20 strictly correlated electrons in a dome-shaped cloud with a dome-shaped core

In continuous three-dimensional space, 20 electrons have a density ρ that is the sum of a part ∝ (1 − r²/4)^(3/2) for r < 2, holding 1.5, and a part ∝ (1 − r²/16)² for r < 4, holding 18.5. Pairs at distance d repel with w = 1/d. V is the least mean repulsion of any plan, a joint distribution of the 20 positions with density ρ.

Bounds on V are rounded outwards (lower ones down, upper ones up), and percentages come from the printed numbers unless stated otherwise.

A first bound uses only ∫r²ρ = 1.5·1.5 + 18.5·(16/3) = 1211/12. As Σ_{i<j} d² = 20Σ|r_i|² − |Σr_i|², the mean d² of the 190 pairs is at most (2/19)·(1211/12) = 1211/114, and since w is falling and convex in d², V is at least 190 times w at that d²: V ≥ 58.2.

Upper bounds. The mean number N(r) within r is 1, 2, … at r = 0.831, 1.07, 1.25, 1.40, 1.53, 1.66, 1.78, 1.90, 2.02, 2.13, 2.24, 2.36, 2.47, 2.58, 2.70, 2.83, 2.97, 3.13, 3.34. Cut ρ into 2000 thin shells of equal weight, deal them into 100 equally likely configurations, optimize each one's angles and rotate it at random. Placing electrons at N(r) = t, 1 + t, 2 + t, … for 0 < t < 1 gives V ≤ 69.799, the zigzag t, 2 − t, 2 + t, 4 − t, 4 + t, … gives 69.755, and annealing the deal gives 69.735 (12 s).

Lower bounds. Suppose w ≥ g = u(r) + u(r′) + Σ_{l≤L} K_l(r, r′) P_l(cos θ) at all radii and mutual angles θ, where each kernel K_l is positive semidefinite. Summed over all pairs and self-pairs, its term is a sum of squared multipole moments, which average at least those of ρ (zero for l > 0). So V ≥ 19∫ρu + ½∬ρρK₀ − ½Σ∫ρK_l(r, r). A semidefinite program finds g in 20 radial splines, and interval arithmetic checks it everywhere, lowering it slightly where needed. Gaps to the best plan are relative to its repulsion:
L | unknowns | V ≥ | gap | time | g at r = r′ = 2.1
0 | 210 | 48.494 | 30% | 5 s | 0.238
1 | 420 | 64.090 | 8.1% | 8 s | 0.336 + 0.153 cos θ
2 | 630 | 67.563 | 3.1% | 9 s | 0.367 + 0.199 cos θ + 0.069 P₂
3 | 840 | 69.178 | 0.80% | 10 s | 0.390 + 0.242 cos θ + 0.120 P₂ + 0.047 P₃
4 | 1050 | 69.579 | 0.22% | 9 s | 0.400 + 0.263 cos θ + 0.149 P₂ + 0.070 P₃ + 0.022 P₄
6 | 1470 | 69.669 | 0.095% | 13 s | 0.407 + 0.276 cos θ + 0.168 P₂ + 0.087 P₃ + 0.036 P₄ + 0.010 P₅
8 | 1890 | 69.670 | 0.093% | 25 s | 0.406 + 0.276 cos θ + 0.167 P₂ + 0.087 P₃ + 0.036 P₄ + 0.009 P₅
Terms of g under 0.0005 in size are left out.

So 69.670 ≤ V ≤ 69.735. What follows is uncertified. In the best plan, multipole fluctuations account for 5% of the unrounded gap (l = 2), 4% (l = 3), 8% (l = 4) and 4% (l = 5). The rest is any other l, w − g on the plan's pairs, and discretization.

The bound's derivative approximates the Kantorovich potential v = δV/δρ; a trap −v would balance the repulsion. The last three columns are averages over the best plan, for an electron at r and for the count within r:
r | N(r) | ρ | v − v(3.6) | r² × outward force | distance to nearest neighbour | count's variance
0.48 | 0.20 | 0.43 | 4.90 | 0.18 | 1.5 | 0.2
0.69 | 0.59 | 0.41 | 4.70 | 0.52 | 1.5 | 0.2
1.2 | 2.72 | 0.33 | 3.99 | 2.34 | 1.5 | 0.9
1.5 | 4.76 | 0.27 | 3.48 | 4.07 | 1.5 | 0.7
1.8 | 7.17 | 0.20 | 2.92 | 6.13 | 1.6 | 1.3
2 | 8.85 | 0.17 | 2.54 | 7.63 | 1.7 | 1.8
2.2 | 10.61 | 0.15 | 2.16 | 9.00 | 1.7 | 0.3
2.5 | 13.29 | 0.11 | 1.62 | 10.93 | 1.8 | 1.0
2.7 | 15.00 | 0.089 | 1.28 | 12.06 | 1.9 | 1.0
3 | 17.23 | 0.058 | 0.806 | 13.49 | 2.0 | 0.6
3.5 | 19.53 | 0.017 | 0.122 | 15.25 | 2.3 | 0.3
3.6 | 19.74 | 0.011 | 0 | 15.52 | 2.3 | 0.2

How closely the rounded series for g follow w at r = r′ = 2.1:
θ | w | L = 1 | L = 2 | L = 4 | L = 8
15° | 1.824 | 0.484 | 0.621 | 0.859 | 0.922
30° | 0.920 | 0.469 | 0.582 | 0.744 | 0.776
45° | 0.622 | 0.444 | 0.525 | 0.602 | 0.610
60° | 0.476 | 0.413 | 0.458 | 0.476 | 0.475
75° | 0.391 | 0.376 | 0.391 | 0.388 | 0.389
90° | 0.337 | 0.336 | 0.333 | 0.334 | 0.336
105° | 0.300 | 0.296 | 0.288 | 0.300 | 0.300
120° | 0.275 | 0.260 | 0.259 | 0.274 | 0.274
150° | 0.246 | 0.203 | 0.238 | 0.243 | 0.246
180° | 0.238 | 0.183 | 0.237 | 0.238 | 0.237

Each program's dual is a relaxed pair distribution. In any plan 20 + 2⟨Σ_{i<j} P_l(cos θ)⟩ is a mean square, but these distributions need to keep it nonnegative only for l ≤ L:
l | L = 1 | L = 2 | L = 4 | L = 8 | plan
1 | 0.2 | 0.03 | 0.1 | 0.1 | 0.1
2 | −166 | 1.3 | 0.2 | 0.2 | 0.3
3 | 48 | −165 | 3 | 2.3 | 2.6
4 | 154 | 150 | 5 | 7 | 7
5 | −14 | 12 | −50 | 1.7 | 2.7
6 | −84 | 123 | 115 | 21 | 31